An angle-dependent inverse-square term in two dimensions

(a) In polar coordinates in two dimensions, let K = −∇² − 4/r + V(θ)/r² with V = 7 + 9 cos θ + (1/2) cos 2θ (ħ²/2m = 1). Decide whether K is bounded below, and if so enclose its lowest energy E₀.
(b) As in (a), with V = 6 + 9 cos θ + 2 cos 2θ.
(c) As in (a), with V = 6 + 9 cos θ + 4 cos 2θ.

Bounds are rounded outwards (lower ones down, upper ones up). Gaps and percentages come from the rounded numbers as printed.

(a) Let Λ be the lowest level of the angular operator H = −d²/dθ² + V. The radial problem has Λ/r², so by Hardy's inequality K is bounded below if Λ > 0, and not if Λ < 0. The ground state of H has no node, so work among states even in θ. With c = cos θ ∈ [−1, 1], V = c² + 9c + 13/2.

For real W(θ), integrating ‖ψ′ + Wψ‖² by parts gives H = A†A + U, with A = d/dθ + W and U = V + W′ − W². As A†A ≥ 0, Λ ≥ inf U, and a number lies under U if the difference can be written with no negative term. With W = (bc + a) sin θ, U = b²c⁴ + 2abc³ + (a² − b² + 2b + 1)c² + (−2ab + a + 9)c − a² − b + 13/2, and inf U is largest near a = −2.42 and b = −0.588. For W = (−7c/12 − 29/12) sin θ,
  W′ = −7c²/6 − 29c/12 + 7/12 and W² = −49c⁴/144 − 203c³/72 − 11c²/2 + 203c/72 + 841/144
  U = 49c⁴/144 + 203c³/72 + 16c²/3 + 271c/72 + 179/144
  U − 1/3 = (c + 1)[(c + 2/3)²(49c/144 + 875/432) + (c/432 + 37/3888)] ≥ 0
so Λ ≥ 1/3 > 0.33.

Take ψ = 1 − 4c + 3c², so that ψ′ = (4 − 6c) sin θ. Averaging over the normalized measure, ⟨cⁿ⁺²⟩/⟨cⁿ⟩ = (n + 1)/(n + 2) and odd moments vanish, so ⟨c²⟩ = 1/2, ⟨c⁴⟩ = 3/8 and ⟨c⁶⟩ = 5/16. Then
  norm = ⟨9c⁴ − 24c³ + 22c² − 8c + 1⟩ = 27/8 + 11 + 1 = 123/8
  kinetic = ⟨−36c⁴ + 48c³ + 20c² − 48c + 16⟩ = −27/2 + 10 + 16 = 25/2
  potential = ⟨9c⁶ + 57c⁵ − 271c⁴/2 + 34c³ + 72c² − 43c + 13/2⟩ = 45/16 − 813/16 + 36 + 13/2 = −11/2
and Λ ≤ (25/2 − 11/2)/(123/8) = 56/123 < 0.46.

So K is bounded below. Its Friedrichs extension has E₀ = −16/(1 + 2√Λ)², which increases with Λ: E₀ ≥ −16/(1 + 2√(1/3))² = −16/(1 + 2√3/3)² > −3.45 and E₀ ≤ −16/(1 + 2√(56/123))² < −2.89.

So −3.45 ≤ E₀ ≤ −2.89, a gap of 17% of the binding energy. Numerically (uncertified) E₀ ≈ −3.339. On the same scale the lower bound misses it by 3.3%, and the upper by 13%.

(b) With c = cos θ ∈ [−1, 1], V = 4c² + 9c + 4.

With W = (bc + a) sin θ, U = b²c⁴ + 2abc³ + (a² − b² + 2b + 4)c² + (−2ab + a + 9)c − a² − b + 4, and inf U is largest near a = −2.05 and b = −0.938. For W = (−47c/50 − 41/20) sin θ,
  W′ = −47c²/25 − 41c/20 + 47/50 and W² = −2209c⁴/2500 − 1927c³/500 − 33189c²/10000 + 1927c/500 + 1681/400
  U = 2209c⁴/2500 + 1927c³/500 + 54389c²/10000 + 387c/125 + 59/80
  U − 11/100 = (c + 1)[(c + 1/2)²(2209c/2500 + 581757/317500) + (40401/158750)(c + 164/201)²] ≥ 0
so Λ ≥ 11/100 = 0.11.

Take ψ = 1 − 5c/2 + 3c²/2, so that ψ′ = (5/2 − 3c) sin θ. Averaging over the normalized measure, ⟨cⁿ⁺²⟩/⟨cⁿ⟩ = (n + 1)/(n + 2) and odd moments vanish, so ⟨c²⟩ = 1/2, ⟨c⁴⟩ = 3/8 and ⟨c⁶⟩ = 5/16. Then
  norm = ⟨9c⁴/4 − 15c³/2 + 37c²/4 − 5c + 1⟩ = 27/32 + 37/8 + 1 = 207/32
  kinetic = ⟨−9c⁴ + 15c³ + 11c²/4 − 15c + 25/4⟩ = −27/8 + 11/8 + 25/4 = 17/4
  potential = ⟨9c⁶ − 39c⁵/4 − 43c⁴/2 + 133c³/4 − 4c² − 11c + 4⟩ = 45/16 − 129/16 − 2 + 4 = −13/4
and Λ ≤ (17/4 − 13/4)/(207/32) = 32/207 < 0.16.

So K is bounded below. Its Friedrichs extension has E₀ = −16/(1 + 2√Λ)², which increases with Λ: E₀ ≥ −16/(1 + 2√(11/100))² = −16/(1 + √11/5)² > −5.79 and E₀ ≤ −16/(1 + 2√(32/207))² < −5.01.

So −5.79 ≤ E₀ ≤ −5.01, a gap of 15% of the binding energy. Numerically (uncertified) E₀ ≈ −5.152. On the same scale the lower bound misses it by 12%, and the upper by 2.8%.

(c) With c = cos θ ∈ [−1, 1], V = 8c² + 9c + 2.

With W = (bc + a) sin θ, U = b²c⁴ + 2abc³ + (a² − b² + 2b + 8)c² + (−2ab + a + 9)c − a² − b + 2, and inf U is largest near a = −1.76 and b = −1.91. For W = (−15c/8 − 7/4) sin θ,
  W′ = −15c²/4 − 7c/4 + 15/8 and W² = −225c⁴/64 − 105c³/16 + 29c²/64 + 105c/16 + 49/16
  U = 225c⁴/64 + 105c³/16 + 243c²/64 + 11c/16 + 13/16
  U − 23/30 = (225/64)(c² + 14c/15 + 1/10)² + (1/32)(c + 1/2)² + 11/3840 ≥ 0
so Λ ≥ 23/30 > 0.76.

Take ψ = 1 − c, so that ψ′ = sin θ. Averaging over the normalized measure, ⟨cⁿ⁺²⟩/⟨cⁿ⟩ = (n + 1)/(n + 2) and odd moments vanish, so ⟨c²⟩ = 1/2 and ⟨c⁴⟩ = 3/8. Then
  norm = ⟨c² − 2c + 1⟩ = 1/2 + 1 = 3/2
  kinetic = ⟨−c² + 1⟩ = −1/2 + 1 = 1/2
  potential = ⟨8c⁴ − 7c³ − 8c² + 5c + 2⟩ = 3 − 4 + 2 = 1
and Λ ≤ (1/2 + 1)/(3/2) = 1.

So K is bounded below. Its Friedrichs extension has E₀ = −16/(1 + 2√Λ)², which increases with Λ: E₀ ≥ −16/(1 + 2√(23/30))² > −2.12 and E₀ ≤ −16/(1 + 2√1)² = −16/9 < −1.77.

So −2.12 ≤ E₀ ≤ −1.77, a gap of 17% of the binding energy. Numerically (uncertified) E₀ ≈ −2.005. On the same scale the lower bound misses it by 5.7%, and the upper by 12%.